A lower bound from overlapping impurity models for benzofuran in the Hubbard model

The molecule is C₈H₆O, with the SMILES c1ccc2occc2c1. Its nine heavy atoms, numbered in that order, have one π orbital each, and the 10 bonds are 1–2–…–9, 1–9 and 4–8. The Hamiltonian is H = −t Σ hᵢⱼ + Σ εᵢnᵢ + U Σ nᵢ↑nᵢ↓, where hᵢⱼ = Σσ (c†ᵢσ cⱼσ + h.c.) hops along a bond. Here t = 1 and U = 4, so energies are in units of t. The site energy εᵢ is −4 on oxygen 5, and 0 elsewhere.

We bound E₀, the lowest energy of this finite lattice model with 10 π electrons, by writing H as small impurity models plus free electrons.

Bounds are rounded outwards (lower ones down, upper ones up). Gaps and their percentages come from the printed numbers.

The Hückel levels are −4.491, −2.036, −1.379, −0.930, −0.636, 0.799, 1.077, 1.448 and 2.148, so 10 free electrons close a shell below a gap of 1.435. The best determinant found, which breaks spin symmetry with |n↑ − n↓| up to 0.79, gives −8.271 and a Lanczos vector of spin 0 over 15,876 determinants gives E₀ ≤ −9.372. The difference, 1.101, serves as the correlation energy.

Let P be the spin-summed density matrix of free electrons at a temperature τ, with the two-electron atom 5 raised by U/2. For τ = 1, the best of seven tried for single atoms, the chemical potential is 0.15 and the occupations, each rounded from its full value, are 1.91, 1.77, 1.63, 1.47, 1.36, 0.67, 0.54, 0.42 and 0.24. In P, atom i is tied to just one other orbital, its bath fᵢ ∝ Σ Pᵢⱼcⱼ over j ≠ i. Since 4n↑n↓ = 2(n − 1)² + 2(n − 1), we take from H, for each atom, the two-orbital piece 2(nᵢ − 1)² − vΣσ(c†ᵢσfᵢσ + h.c.) + a(nᵢ − 1) + b(Σσ f†ᵢσfᵢσ − 1), with fᵢ normalized. What remains has no interaction, and the lowest energies of all the parts add up to a lower bound, although the fᵢ overlap. A piece's lowest energy is taken over all electron numbers. Below, fᵢ is row i of 100P, rounded and without its smallest entries; v, a and b are tuned; and the slack is the piece's mean in the trial state less its bound.

atom | fᵢ ∝ | v | a | b | energy ≥ | slack
1 | 41c₂ + 41c₉ − 5c₄ − 2c₇ | 0.65 | −0.39 | −0.17 | −0.6438 | 0.095
2 | 41c₁ + 41c₃ − 5c₈ − 2c₅ | 0.63 | −0.46 | −0.28 | −0.6110 | 0.097
3 | 41c₂ + 39c₄ − 5c₉ − 4c₅ − 2c₆ − 2c₇ | 0.58 | −0.41 | −0.16 | −0.5359 | 0.100
4 | 39c₃ + 37c₈ + 31c₅ − 7c₆ − 5c₁ − 2c₇ | 0.7 | −0.3 | −0.24 | −0.7208 | 0.123
5 | 32c₆ + 31c₄ − 6c₇ − 6c₈ − 4c₃ − 2c₂ | 0.43 | −3.12 | −0.14 | −1.2824 | 0.010
6 | 42c₇ + 32c₅ − 7c₄ − 2c₃ − 2c₈ − 2c₉ | 0.6 | −0.38 | −0.4 | −0.5648 | 0.048
7 | 42c₆ + 39c₈ − 6c₅ − 2c₁ − 2c₃ − 2c₄ | 0.64 | −0.27 | −0.12 | −0.6260 | 0.093
8 | 39c₇ + 38c₉ + 37c₄ − 6c₅ − 5c₂ − 2c₆ | 0.81 | −0.38 | −0.23 | −0.9057 | 0.142
9 | 41c₁ + 38c₈ − 5c₃ − 2c₆ | 0.59 | −0.52 | −0.28 | −0.5508 | 0.107

The 9 pieces add up to at least −6.4412. H's one-body matrix less theirs has eigenvalues e = −0.916, 0.368, 0.562, 0.568, 0.569, 0.572, 0.573, 0.765 and 1.191, and the remainder is Σ e(n − 1) over those orbitals, plus Σεᵢ + (U/2)(10 − 9) = −2. With 10 electrons Σ e(n − 1) is at least −1.951, so E₀ ≥ −2 − 1.951 − 6.4412 = −10.3922. The 9 pieces' slacks add up to 0.815, which is 80% of the 1.0202 between this and the upper bound. The pieces take so much hopping that the gap at the Fermi level shrinks from 1.435 to almost nothing in the remainder.

With P unrounded, τ sets how far the baths reach. A piece can also be a bond with its baths (orthogonalized to it and each other), any one-body terms and tuned shares of U. Each bound is found and verified in about 0.2 s for atoms and 0.9 s for bonds, and gaps are shares of the correlation energy.

τ | neighbours' share of Σ Pᵢⱼ², i ≠ j | E₀ ≥ from 9 atoms | gap | E₀ ≥ from 10 bonds | gap
0.1 | 86% | −10.788 | 129% | −10.091 | 65%
0.2 | 87% | −10.744 | 125% | −10.055 | 62%
0.3 | 89% | −10.654 | 116% | −9.969 | 54%
0.5 | 94% | −10.482 | 101% | −9.814 | 40%
0.7 | 96% | −10.394 | 93% | −9.738 | 33%
1 | 98% | −10.379 | 91% | −9.674 | 27%
2 | 99.7% | −10.483 | 101% | −9.782 | 37%

At τ = 1, the 13 connected triples with their baths (up to six orbitals, 52 s) give E₀ ≥ −9.501, a gap of 12%. Without baths, the bounds and gaps are −14.942 (506%) for atoms, −12.863 (317%) for bonds, −10.795 (129%) for triples and −9.998 (57%) for connected sets of four. At best, −9.501 ≤ E₀ ≤ −9.372.